Two electrons on a sphere, between two solvable couplings

Two electrons on the surface of a sphere in ℝ³ have H = −½(∇₁² + ∇₂²) + V, with V = 10/r along the chord r, for unit radius. For a radius of 10 bohr the energy is E/100 hartree. E is the lowest level of symmetry ¹Fᵉ, whose states are functions of r times (ζ₁z₂ − ζ₂z₁)(ζ₁² − ζ₂²), with ζ = x + iy.

Bounds are rounded outwards (lower ones down, upper ones up), and λ's fraction of the way between the solvable couplings is rounded down. Relative errors come from the printed numbers.

Write the state as f(r) times the free state with orbital momenta 1 and 3. On f, H = 7 + K + V, and means ⟨…⟩ have the weight r⁵(4 − r²)² on [0, 2]. Here Krᵏ = ¼k(k + 10) rᵏ − k(k + 4) rᵏ⁻². With V = λ/r and ε = E − 7, f = Σcₖrᵏ needs k(k + 4)cₖ = λcₖ₋₁ + [¼(k − 2)(k + 8) − ε]cₖ₋₂, with c₀ = 1.

To end at degree 2 the series needs ε = 6, and then c₁ = (1/5)λ, c₂ = −1/2 + (1/60)λ² and c₃ = −(23/420)λ + (1/1260)λ³. The largest zero of c₃, λ² = 69, λ ≈ 8.30662, gives the nodeless ground state f ≈ 1 + 1.661r + 0.6500r².

To end at degree 3 the series needs ε = 39/4, and then c₁ = (1/5)λ, c₂ = −13/16 + (1/60)λ², c₃ = −(59/560)λ + (1/1260)λ³ and c₄ = 195/2048 − (47/8960)λ² + (1/40320)λ⁴. The largest zero of c₄, λ² = 423/4 + √7344, λ ≈ 13.8364, gives likewise f ≈ 1 + 2.767r + 2.378r² + 0.6446r³.

ε(λ) is concave, being a minimum of linear functions, and λ = 10 lies at least 0.30622 of the way from 8.30662 to 13.8364, so ε ≥ 6 + 0.30622 × 15/4 ≥ 7.148. The two exact states, used as trial states, give the tangents 6 + 1.69338 × 0.69186 ≤ 7.1716 and 39/4 − 3.8364 × 0.66612 ≤ 7.1945, whose slopes are their means of 1/r.

At λ = 10 itself, take ε = 7.01, the best from a scan, and stop at degree 3, working with exact coefficients and rounding only for display:
f ≈ 1 + 2r + 1.0825r² + 0.10976r³
(K + V − 7.01)f ≈ 0.004294r² + 0.3007r³.
Both are positive, so Barta gives ε ≥ 7.01.
With 7.83 and degree 2:
f ≈ 1 + 2r + 1.0142r²
(K + V − 7.83)f ≈ −0.01833r − 1.856r².
Their signs differ everywhere, so the mean energy is lower and ε ≤ 7.83.

⟨Krᵏ⟩ = 0 and ⟨r⟩ = 320/231 give ⟨r²⟩ = 2, ⟨r³⟩ = 1280/429, ⟨r⁴⟩ = 32/7, ⟨r⁵⟩ = 1024/143 and ⟨r⁶⟩ = 80/7. So Barta's unrounded f has ⟨f²⟩ ≈ 41.649, mean 7.01 + 0.15401212 and variance 0.0015460. The series ends at degree 4 with one change of sign at λ ≈ 9.797, where the second level is therefore at least 14, and it rises with λ, so Temple subtracts 0.0015460/(14 − 7.16401212).

Against the estimate ε ≈ 7.16379128 from 14 powers:
method | ε | relative error
chord | ≥ 7.148 | 0.22%
series of degree 3 | ≥ 7.01 | 2.1%
Temple | ≥ 7.1637859 | 7.5×10⁻⁵%
better tangent | ≤ 7.1716 | 0.11%
series of degree 2 | ≤ 7.83 | 9.3%
mean of Barta's f | ≤ 7.16402 | 0.0032%
Hence 14.1637859 ≤ E ≤ 14.16402.